Band minimum with Rashba spin–orbit coupling and a Zeeman term, in a rectangular lattice with plane group p2mm

A spin-½ particle in the infinite plane has H = p² + p₁σy − p₂σx + 0.4 σz + V, where p₁ and p₂ are the components of −i∇ along ∇x and across it (on the side of ∇y), and

V = 0.2 C₁ + 0.1 C₂ − 0.1 C₃
C₁ = cos y
C₂ = cos x
C₃ = cos x cos y

The coordinates are the phases bᵢ·r of the cell's reciprocal basis, so ∇² = ∂x² + 0.5∂y², with energies in units of ħ²b₁²/2m. Reciprocal vectors G = (h, j) have integer entries, and |G|² = h² + 0.5j². Bound its least energy E₁ over all Bloch vectors.

Bounds are rounded outwards (lower ones down, upper ones up), and squared distances are rounded up. Percentages come from the printed numbers.

Term by term, V ≥ v = −(0.2×1 + 0.1×1 + 0.1×1) = −0.4. First bound E₀, the least energy of p² + V, whose eigenfunction is positive and so fully symmetric.

function | t = p² | mean square
f₁ = 1 | 0 | 1
f₂ = cos y | 0.5 | 1/2
f₃ = cos x | 1 | 1/2
f₄ = cos x cos y | 1.5 | 1/4
f₅ = cos 2y | 2 | 1/2
f₆ = cos x cos 2y | 3 | 1/4

C₁f₁ = f₂
C₂f₁ = f₃
C₃f₁ = f₄
Vf₁ = 0.2 f₂ + 0.1 f₃ − 0.1 f₄
C₁f₂ = (1/2) f₁ + (1/2) f₅
C₂f₂ = f₄
C₃f₂ = (1/2) f₃ + (1/2) f₆
Vf₂ = 0.1 f₁ − 0.05 f₃ + 0.1 f₄ + 0.1 f₅ − 0.05 f₆

Orthogonal to f₁ and f₂, p² + V ≥ t + v ≥ 1 − 0.4 = 0.6. So E = −0.052 is a lower bound if the Schur complement of p² + V − E on f₁ and f₂ is nonnegative. Each other function lowers that by at most the product of its couplings over t + v − E, which leaves [[a, b], [b, c]], with
a = 0.052 − 0.005/0.652 − 0.0025/1.152 ≥ 0.0421
c = 0.276 − 0.00125/0.652 − 0.0025/1.152 − 0.005/1.652 − 0.000625/2.652 ≥ 0.2686
|b| = |0.1 + 0.0025/0.652 + 0.0025/1.152| ≤ 0.1061
As a > 0 and ac ≥ b², E₀ ≥ −0.052. From above, f₁ + u f₂ has energy (0.2 u + 0.25 u²)/(1 + 0.5 u²), and u = −0.37 gives E₀ ≤ −0.037. More functions give −0.0480 ≤ E₀ ≤ −0.0479.

Without V the least energy is min [p² − √(p² + 0.16)] = −0.41, so E₁ ≥ −0.810. Multiplying the minimizing spinor plane wave by that eigenfunction gives E₁ ≤ E₀ − 0.41 ≤ −0.457. Completing squares, H = (p₁ + 0.5σy)² + (p₂ − 0.5σx)² − 0.5 + 0.4σz + V. A gauge field, even a matrix one, can't bring the kinetic energy below that of the spinor's modulus, so this diamagnetic inequality gives E₁ ≥ E₀ − 0.5 − 0.4 ≥ −0.948. Or give a share s of p² to the spin terms and the rest to V, and add the two parts' least energies. These rows include the best of s = 0.1, 0.2, …, 0.9:

s | spin part ≥ | lattice part ≥ | E₁ ≥
0.5 | −0.580 | −0.091 | −0.671
0.7 | −0.470 | −0.133 | −0.603
0.9 | −0.422 | −0.228 | −0.650

V's symmetries, with the spin turned to match and time reversed for each reflection, leave 1/4 of the zone, a quadrilateral with corners Γ = (0, 0), Y = (0, 1/2), X = (1/2, 0) and S = (1/2, 1/2). Keep 86 spinor waves, and use H ≥ p² − |p| − 0.8 on the rest, with |p| ≥ |G| − max |k|, in a Schur complement at energy 0.4, to get a lower matrix. Cut the domain into cells, and let μ be the lower matrix's least eigenvalue at k, which is at most the lowest band there. For any point c, μ − |k − c|² is concave in k, so its least value at the corners bounds the whole cell. With rounded entries, eight triangles give E₁ ≥ −0.553:

corners | μ there | c | squared distance to c | least difference
Γ, (0, 1/4), (1/4, 1/4) | −0.517, −0.524, −0.526 | (0.13, 0.15) | 0.029, 0.022, 0.020 | −0.546
Γ, (1/4, 0), (1/4, 1/4) | −0.517, −0.521, −0.526 | (0.14, 0.14) | 0.030, 0.022, 0.019 | −0.547
(0, 1/4), Y, (1/4, 1/4) | −0.524, −0.531, −0.526 | (0.12, 0.38) | 0.023, 0.022, 0.026 | −0.553
(1/4, 0), X, (1/4, 1/4) | −0.521, −0.519, −0.526 | (0.37, 0.13) | 0.023, 0.026, 0.022 | −0.548
(1/4, 1/4), Y, (1/4, 1/2) | −0.526, −0.531, −0.530 | (0.12, 0.39) | 0.027, 0.021, 0.023 | −0.553
(1/4, 1/4), (1/4, 1/2), S | −0.526, −0.530, −0.522 | (0.36, 0.39) | 0.022, 0.019, 0.026 | −0.549
(1/4, 1/4), X, (1/2, 1/4) | −0.526, −0.519, −0.521 | (0.37, 0.13) | 0.022, 0.026, 0.025 | −0.548
(1/4, 1/4), (1/2, 1/4), S | −0.526, −0.521, −0.522 | (0.37, 0.37) | 0.022, 0.025, 0.026 | −0.548

Ritz's value at (5/32, 1/2), found by the bisection below, gives E₁ ≤ −0.530542. The slack is the distance to the best upper bound, as a share of E₀ − E₁ ≈ 0.483. Now bisect the worst cell repeatedly, each half keeping its parent's bound if that is better. Here the corner values and distances aren't rounded.

method | E₁ ≥ | slack | time
diamagnetic | −0.948 | 86% | –
sharing, s = 0.7 | −0.603 | 15% | –
two triangles | −0.614 | 17% | 18 ms
eight triangles | −0.552 | 4.4% | 93 ms
30 triangles | −0.5342 | 0.76% | 0.4 s
120 triangles | −0.530583 | 0.0085% | 1.4 s

So −0.530583 ≤ E₁ ≤ −0.530542. At Γ the band is at least −0.517, so the minimum isn't there. The spin terms gain between 1.17 and 1.18 times what they do without V. At other couplings:

spin–orbit terms times | E₀ − E₁ | without V | a near-best k
0.5 | [0.409, 0.410] | 0.400 | (0, 0)
1 | [0.482, 0.483] | 0.410 | (0.16, 0.50)
1.5 | [0.753, 0.754] | 0.634 | (0.50, 0.50)